Bounds on the spin states of an octahedral d⁷ complex

The cluster has seven orbitals and 11 electrons, with model parameters in eV:
- ion A: orbitals xz, yz, xy, z² and x²−y² at ε = −12.8, with z² and x²−y² raised by 1.5; U = 4, J = 0.8
- ligand L: orbitals z² and x²−y² at ε = 0; no interaction
Each atom has Σ εᵢnᵢ + U Σ nᵢ↑nᵢ↓, plus Kanamori's (U − 5J/2)nᵢnⱼ − 2J Sᵢ·Sⱼ + J(c†ᵢ↑c†ᵢ↓cⱼ↓cⱼ↑ + h.c.) for each pair of its orbitals. The hopping −t Σσ (c†ᵢσ cⱼσ + h.c.) has t = 1.7 for A(z²)–L(z²) and A(x²−y²)–L(x²−y²). Ligand orbitals are named after the d orbitals whose symmetry they share.

E(S) is this finite model's lowest energy with total spin S, measured from −41.8 eV, the rounded minimum without hopping. Which spin is lowest, and how much of the Hilbert space does a proof need?

Bounds are rounded outwards (lower ones down, upper ones up, after a tiny safety margin that can shift even round values). Unless stated otherwise, differences and percentages come from the printed numbers, and those marked ≤ are rounded up.

Write n(s) for an atom with n electrons and spin s. The atomic multiplets used below are
- A: 7(3/2) at −41.8; 7(1/2) at −40.485, −37.9 and −35.115; 8(1) at −37.8 and −36.3; 8(0) at −36.2, −35.429, −33.2 and −29.971; 9(1/2) at −30.7 and −29.2; 10(0) at −22
- L: 0 for any filling

Sort the states of spin S into classes by the multiplet on each atom. If a state's parts have lengths xₖ, then ⟨H⟩ ≥ Σ fₖxₖ² − 2Σ τₖₗxₖxₗ, where fₖ is class k's atomic energy and τₖₗ, for l < k, is the norm of the hopping between two classes. So this comparison matrix's lowest eigenvalue bounds E(S) from below. H also conserves the parity of the electron count in each of {A(z²), L(z²)}, {A(x²−y²), L(x²−y²)}, A(xz), A(yz) and A(xy), so each parity sector can have its own matrix, and E(S) is at least the least of their bounds. Numerically a lowest state lies in (odd, even, even, even, even) for S = 1/2 and (odd, odd, even, odd, even) for S = 3/2. There the matrix has 11 classes for S = 1/2 and three classes for S = 3/2.

class | A L | f | τ to earlier rows, S = 1/2 | τ to earlier rows, S = 3/2 | x² at the bound, S = 3/2 | true weight
1 | 7(3/2) 4(0) | 0 | no such state | – | 0.859 | 0.859
2 | 7(1/2) 4(0) | 1.315 | – | no such state | – | –
3 | 7(1/2) 4(0) | 3.9 | – | no such state | – | –
4 | 8(1) 3(1/2) | 4 | 2.01 to 2 | no such state | – | –
5 | 8(1) 3(1/2) | 5.5 | no such state | 2.40 to 1 | 0.137 | 0.137
6 | 8(0) 3(1/2) | 5.6 | 1.64 to 2 | no such state | – | –
7 | 8(0) 3(1/2) | 6.371 | 1.24 to 2 | no such state | – | –
8 | 7(1/2) 4(0) | 6.685 | 0.558 to 4, 0.455 to 6, 0.342 to 7 | no such state | – | –
9 | 8(0) 3(1/2) | 8.6 | 1.70 to 3 | no such state | – | –
10 | 9(1/2) 2(0) | 11.1 | 2.55 to 4, 1.70 to 6, 1.36 to 7 | no such state | – | –
11 | 9(1/2) 2(1) | 11.1 | 0.850 to 4, 2.08 to 6, 1.36 to 7 | no such state | – | –
12 | 8(0) 3(1/2) | 11.829 | 0.0322 to 2, 1.63 to 8, 0.574 to 10, 0.574 to 11 | no such state | – | –
13 | 9(1/2) 2(1) | 12.6 | no such state | 2.40 to 5 | 0.004 | 0.004
14 | 10(0) 1(1/2) | 19.8 | 2.08 to 10, 2.08 to 11 | no such state | – | –

With their entries unrounded, the matrices' lowest eigenvalues are at least −0.7422 and −0.9583. Next, keep all states below a cut in f. Alone they give an upper bound. Keeping their coupling to the rest, whose own block is replaced by floors from its comparison matrix, gives a lower bound. For S = 3/2 the cuts keep 3, 9, 24, 30 and 35 of 35 states. The last row is a verified diagonalization, and the others took 0.2 s in all.

method | E(1/2) | E(3/2)
classes by charge alone | ≥ −0.905 | ≥ −1.218
classes by multiplet | ≥ −0.743 | ≥ −0.959
classes by multiplet and parity | ≥ −0.743 | ≥ −0.959
cut at 1 eV | ≥ −0.743 | [−0.959, 0.001]
cut at 3 eV | [−0.743, 1.315] | [−0.959, 0.001]
cut at 6 eV | [−0.743, −0.128] | [−0.959, −0.902]
cut at 10 eV | [−0.617, −0.317] | [−0.959, −0.902]
cut at 16 eV | [−0.596, −0.584] | [−0.959, −0.958]
all states | [−0.5959, −0.5958] | [−0.9583, −0.9582]

For S = 3/2 the multiplet bound in the sector shown is tight to 10⁻⁶ eV before rounding. The ground state is a quartet, and the doublet is 362.3 to 362.5 meV higher. Given its upper bound, the rows down to classes by charge alone already exclude the other spin shown.

With every hopping scaled, the bound by multiplet and parity and a numerical eigenvector give these brackets.

factor | E(1/2) | E(3/2) | width/|E(3/2)|
0.25 | [1.1651, 1.1665] | [−0.06525, −0.06524] | ≤0.02%
0.5 | [0.738, 0.756] | [−0.25605, −0.25604] | ≤0.01%
1.5 | [−2.763, −2.361] | [−1.97548, −1.97547] | ≤0.01%
2 | [−5.083, −4.361] | [−3.19651, −3.19650] | ≤0.01%